A ground-state bootstrap for a spin-½ chain with XXZ and XZ terms

Each site n ∈ ℤ has a spin ½, with Pauli matrices Xₙ, Yₙ, Zₙ, and

H = Σₙ [−XₙXₙ₊₁Zₙ₊₂ − 2 XₙZₙ₊₁].

Without a trial state, bound ⟨Xₙ⟩ and the energy per site, e, in every translation-invariant ground state.

Bounds are rounded outwards (lower ones down, upper ones up). Widths and percentages come from the printed bounds.

A ground state is stationary and no local operator A can lower its energy, so ⟨[H, A]⟩ = 0 and ⟨A†[H, A]⟩ ≥ 0. Here

[H, Xₙ] = 2i(−2Xₙ₋₁Yₙ − Xₙ₋₂Xₙ₋₁Yₙ),
[H, Yₙ] = 2i(2Xₙ₋₁Xₙ − 2ZₙZₙ₊₁ + Xₙ₋₂Xₙ₋₁Xₙ − Xₙ₋₁ZₙZₙ₊₁ − ZₙXₙ₊₁Zₙ₊₂),
[H, Zₙ] = 2i(2YₙZₙ₊₁ + Xₙ₋₁YₙZₙ₊₁ + YₙXₙ₊₁Zₙ₊₂).

A semidefinite program over locally translation-invariant density matrices on four spins gives only ⟨Xₙ⟩ ≥ −1. Each line adds one equation, or the real part of one inequality, rescaled and with its strings translated to the origin. It was picked for its gain and brevity, from up to 12 violated ones tried at that step. Its value at the previous optimum and the program's new bound follow. Any last steps that gained almost nothing are left out.
- A = 2X₂ − iY₂ + iX₁Y₂: ⟨4X₁ − 4Z₁ + 4X₁X₂ + 16X₁Z₂ − 2X₁Z₃ + 7X₁X₂Z₃ − 2X₁X₂X₃Z₄⟩ ≥ 8 (was 0.00), and now ⟨Xₙ⟩ ≥ −0.648.
- A = Y₁X₂ + 3iZ₁X₂: ⟨4X₁Z₂ − 11X₁X₂Z₃⟩ ≤ 0 (was 5.44), and now ⟨Xₙ⟩ ≥ −0.425.
- A = Y₁X₂: ⟨Z₁Z₃ − 2X₁X₂X₃ − X₁X₂X₃X₄⟩ = 0 (was 0.29), and now ⟨Xₙ⟩ ≥ −0.405.
- A = X₁Y₂: ⟨2X₁ − Z₁Z₂ + X₁X₃ − 2X₁Y₂Y₃ − 2X₁Z₂Z₃ − X₁X₂Y₃Y₄ − X₁Z₂X₃Z₄⟩ = 0 (was −0.40), and now ⟨Xₙ⟩ ≥ −0.398.

Starting afresh from ⟨Xₙ⟩ ≤ 1:
- A = Y₁X₂: ⟨Z₁Z₃ − 2X₁X₂X₃ − X₁X₂X₃X₄⟩ = 0 (was −3.00), and now ⟨Xₙ⟩ ≤ 0.731.

Starting afresh from e ≤ 1.630:
- A = X₂ + iY₂ + 2iX₁Y₂: ⟨4X₁ − 4Z₁ + X₁X₂ − 17X₁Z₂ − 2X₁Z₃ − 14X₁X₂Z₃ − 2X₁X₂X₃Z₄⟩ ≤ −4 (was 21.36), and now e ≤ 0.204.
- A = 2X₂ − iY₂ + iX₁Y₂: ⟨4X₁ − 4Z₁ + 4X₁X₂ + 16X₁Z₂ − 2X₁Z₃ + 7X₁X₂Z₃ − 2X₁X₂X₃Z₄⟩ ≥ 8 (was −4.20), and now e ≤ −0.483.
- A = Y₁X₂: ⟨Z₁Z₃ − 2X₁X₂X₃ − X₁X₂X₃X₄⟩ = 0 (was −1.97), and now e ≤ −0.566.

The state may be averaged over complex conjugation and over the Pauli strings that commute with H, which settles many equations. With the remaining ones that fit the window (for single strings A within it), and the inequalities of all A on k adjacent spins, the bounds are as follows. Widths are those of e, relative to the estimate |e| ≈ 1.60407 from the trial state below.

spins | k | equations | ⟨Xₙ⟩ | e | width / |e| | time
3 | 1 | 1 | −0.667 to 0.754 | −1.869 to 0.001 | 117% | 0.05 s
4 | 2 | 8 | −0.268 to 0.728 | −1.625 to −1.060 | 35% | 0.09 s
5 | 3 | 36 | 0.495 to 0.654 | −1.625 to −1.548 | 4.8% | 1 s
6 | 3 | 153 | 0.557 to 0.650 | −1.606 to −1.566 | 2.5% | 36 s

A matrix-product state of bond dimension 32 has ⟨Xₙ⟩ = 0.6388 and proves e ≤ −1.60407. On five spins:

conditions | ⟨Xₙ⟩
equations only | −0.758 to 0.667
equations, k = 1 | −0.529 to 0.665
equations, k = 2 | −0.187 to 0.661
equations, k = 3 | 0.495 to 0.654
e ≤ −1.60407 only | 0.464 to 0.692
equations, k = 3, e ≤ −1.60407 | 0.540 to 0.650

The interval from commutators, of width 0.159, is 1.4 times narrower than the one from the trial energy, of width 0.228. On five spins positivity alone gives e ≥ −1.625, and commutators add nothing to these digits. Without a trial state, the best bounds are 0.557 ≤ ⟨Xₙ⟩ ≤ 0.650 and −1.606 ≤ e ≤ −1.566. They come from the first table's row for six spins. The programs' certificates are not printed.